Ising model on the fluorite lattice, with J₁, W and h

The infinite fluorite lattice has sites (0,0,0) of type A and (1,1,−1), (1,1,1) of type B, repeated with periods (2,2,0), (2,0,2) and (0,2,2), with metric R² = x² + y² + z². Each site has a spin σ = ±1, and H = Σ J σᵢσⱼ + Σ W σᵢσⱼσₖ − Σ h σᵢ, counting each pair once, with couplings labelled by symmetry class. W acts on every image of the triangle (0,0,0), (−1,1,1), (1,1,1) (4 per site).

class | R² | example | pairs per site
1 | 3 | (0,0,0) to (1,1,1), A–B | 8/3

Bound the ground-state energy per site, E₀, for (J₁, W, h) = (−3, 1, 2), (3, −1, 2) and (3, −1, 16).

With spatial averages M = ⟨σ⟩, C = ⟨σᵢσⱼ⟩ and T = ⟨σᵢσⱼσₖ⟩, the energy per site is E = (8/3)J₁C₁ + 4WT − (1/3)hM_A − (2/3)hM_B. An inequality that holds in every state of a small cluster can be averaged over all the cluster's symmetry images. That makes it a linear constraint on these moments in any configuration, periodic or not. Below, a, b, c, … are the values on a cluster's sites, in order, and brackets give the classes of their pairs. Each step adds a constraint that the last optimum violates, and minimizes E again. The steps were picked from a wider search, with the final certificate known.

For (−3, 1, 2), E = −(2/3)M_A − (4/3)M_B − 8C₁ + 4T. Term by term, E ≥ −14 at the moments (M_A, M_B, C₁, T) = (1, 1, 1, −1).
On the triangle a (0,0,0), b (−1,1,1), c (1,1,1) [types ABB], add these lines, whose means follow the arrows:
  −(b + c) → −2M_B
  −(ab + ac) → −2C₁
  2abc → 2T
Over 2³ states the least sum is −2, so L₁ = 1 − M_B − C₁ + T ≥ 0. It was −2 at the last optimum; now linear programming gives E ≥ −34/3 at (1, −1, 1, −1).
On (0,0,0), (1,1,1) [types AB; in class 1], L₂ = ⟨(1−a)(1+b)⟩ = 1 − M_A + M_B − C₁ ≥ 0. It was −2; now E ≥ −10 at (−1, −1, 1, −1).
The certificate is E + 10 = 2L₁ + (2/3)L₂ + (16/3)(1 − C₁) + 2(1 + T), in which no term is negative. From above, a search of periodic cells suggests σ = −1 everywhere. Per cell 0 of 8 pairs are antiparallel, which matches the optimum, so E₀ = −10.
Relative to the ordering energy (a uniformly random configuration’s energy minus this one’s), 10, the gap went 40%, 13%, 0, and dropping one constraint reopens it to 40% (L₁) or 13% (L₂). As M_B = −1 − L₁ + (1 − C₁) + (1 + T), and M_B ≥ −1 always, any configuration within ε of E₀ has −1 ≤ M_B ≤ −1 + (1/2)ε.

For (3, −1, 2), E = −(2/3)M_A − (4/3)M_B + 8C₁ − 4T. With L₁ and L₂, E ≥ −14 at (1, 1, −1, 1).
On the sites of L₂, L₃ = ⟨(1−a)(1−b)⟩ = 1 − M_A − M_B + C₁ ≥ 0. It was −2; now E ≥ −38/3 at (−1, 1, −1, 1).
On the sites of L₁, add:
  −(b + c) → −2M_B
  ab + ac → 2C₁
  −2abc → −2T
Over 2³ states the least sum is −2, so L₄ = 1 − M_B + C₁ − T ≥ 0. It was −2; now E ≥ −34/3 at (1, −1, −1, 1).
The certificate is E + 34/3 = (2/3)L₃ + (2/3)L₄ + (20/3)(1 + C₁) + (10/3)(1 − T). Take σ = +1 on type A and σ = −1 on type B. Per cell 8 of 8 pairs are antiparallel, which matches the optimum, so E₀ = −34/3.
Relative to the ordering energy, 34/3, the gap went 24%, 12%, 0, and dropping one constraint reopens it to 12% (L₄). Dropping just L₃ costs nothing. For general couplings the multipliers are h/3 on L₃, h/3 on L₄, (8J₁ − 2h)/3 on (1 + C₁) and (−12W − h)/3 on (1 − T). Varying h alone, the proof holds for 0 ≤ h ≤ 12. Above 12 the structure is beaten by σ = +1 everywhere, with moments (1, 1, 1, 1).

For (3, −1, 16), E = −(16/3)M_A − (32/3)M_B + 8C₁ − 4T. With L₁ to L₄, E ≥ −12 at (1, 1, 1, 1).
The certificate is E + 12 = (16/3)L₃ + (8/3)L₄ + (8/3)(1 − M_B) + (4/3)(1 − T). Take σ = +1 everywhere. Per cell 0 of 8 pairs are antiparallel, which matches the optimum, so E₀ = −12.
Relative to the ordering energy, 12, dropping one constraint reopens the gap to 67% (L₃) or 44% (L₄). For general couplings the multipliers are h/3 on L₃, (8J₁ − h)/3 on L₄, (2h − 8J₁)/3 on (1 − M_B) and (h − 8J₁ − 12W)/3 on (1 − T). Varying W alone, the proof holds for W ≤ −2/3. Above −2/3 the structure is beaten by σ = −1 on type A and σ = +1 on type B, with moments (−1, 1, −1, −1).

The searches whose results were kept took 0.6 s.